A two-dimensional donor in a disc with a magnetic field and a Robin wall: Temple and Lehmann bounds

In effective atomic units, H = ½(−i∇ + A)² − 2/r acts in the 2D continuum region r < 0.5, with ∂ψ/∂r = ½ψ at r = 0.5. The vector potential A_φ = 8r describes a uniform field B = 16. States go as e^(imφ). Enclose E, the lowest level with m = 0. Levels are counted within that sector.

Bounds, including intermediate ones, are rounded outwards (lower ones down, upper ones up). Gaps and percentages come from the printed numbers.

If E < ρ ≤ E₂, the second level, then (H − E)(H − ρ) ≥ 0. That gives Temple's E ≥ ⟨H⟩ − variance/(ρ − ⟨H⟩) whenever ⟨H⟩ < ρ. Here ½(m/r + A_φ)² = 32r². A polynomial with one node whose local energy Hψ/ψ is proved to exceed 14.6 shows that E₂ does too. Rounding down, take ρ = 14.

Put r = ½x and write the radial function as f(x). On 0 < x < 1,
  Hf = [−2x f″ − 2f′ − (4 − 8x³)f]/x.
The measure is x dx, and f needs f′(1) = (1/4)f(1). In two dimensions ⟨H²⟩ diverges without the cusp f′(0) = −2f(0), so that is imposed too. The first three basis functions are
  f₁ = 1 − 2x + x²,  Hf₁ = −4x + 8x² − 16x³ + 8x⁴
  f₂ = 11x² − 7x³,  Hf₂ = −88 + 82x + 28x² + 88x⁴ − 56x⁵
  f₃ = 15x³ − 11x⁴,  Hf₃ = −270x + 292x² + 44x³ + 120x⁵ − 88x⁶
i, j | ⟨fᵢ, fⱼ⟩ | ⟨fᵢ, Hfⱼ⟩ | ⟨Hfᵢ, Hfⱼ⟩
1, 1 | 1/30 | −11/105 | 1084/315
1, 2 | 7/60 | −1207/315 | −43154/3465
2, 2 | 103/24 | 566/45 | 222727/315
1, 3 | 13/168 | −1097/315 | −12626/693
2, 3 | 977/252 | 1179/70 | 3384007/4095
3, 3 | 427/120 | 206/9 | 226301/195

Alone, f₁ has ⟨H⟩ = −22/7 ≈ −3.14 and variance 93.36. Subtracting 93.36/17.14 ≈ 5.45 gives E ≥ −8.59.
The 2×2 secular equation ε² − 6.67259ε − 123.605 ≈ 0 has roots −8.2712 and 14.944 (rounded up), so E ≤ −8.2712. Lehmann's vector, which maximizes the Temple bound, is near
  f = 24f₁ + f₂ = 24 − 48x + 35x² − 7x³,
  Hf = −88 − 14x + 220x² − 384x³ + 280x⁴ − 56x⁵,
with ⟨H⟩ = −83408/10473 ≈ −7.9641 and variance 8.464. Subtracting 8.464/21.96 ≈ 0.3854 gives E ≥ −8.350.
The 3×3 secular equation ε³ − 90.2945ε² + 409.642ε + 10199.6 ≈ 0 has roots −8.3034, 14.629 and 83.970 (rounded up), so E ≤ −8.3034. Lehmann's vector is near
  f = 216f₁ + 19f₂ − 6f₃ = 216 − 432x + 425x² − 223x³ + 66x⁴,
  Hf = −1672 + 2314x + 508x² − 3720x³ + 3400x⁴ − 1784x⁵ + 528x⁶,
with ⟨H⟩ ≈ −8.3033972 and variance 0.01562. Subtracting 0.01562/22.30 ≈ 0.0007004 gives E ≥ −8.304098.

More polynomials close the gap, which is given relative to Δ = E₂ − E ≈ 22.9:
functions | Ritz upper | Temple with Ritz's vector | Lehmann lower | gap/Δ | seconds
1 | −3.1 | −8.6 | −8.6 | 0.24 | 0.002
2 | −8.271 | −8.411 | −8.340 | 0.0030 | 0.003
3 | −8.30347 | −8.30410 | −8.30409 | 2.7e-5 | 0.004
4 | −8.30352 | −8.30379 | −8.30378 | 1.1e-5 | 0.005
6 | −8.30353942 | −8.30353962 | −8.30353959 | 7.4e-9 | 0.008

At ρ = 14, raising the lower bound from −8.30409 to −8.30353959 closes 89% of the 3-function gap.

Local-energy bounds on the same level with ∂ψ/∂r = −σψ at r = 0.5:
σ | lower | upper
0 | −7.909 | −7.908
2 | −6.847 | −6.846
20 | −4.923 | −4.922
∞ (ψ = 0) | −4.235 | −4.234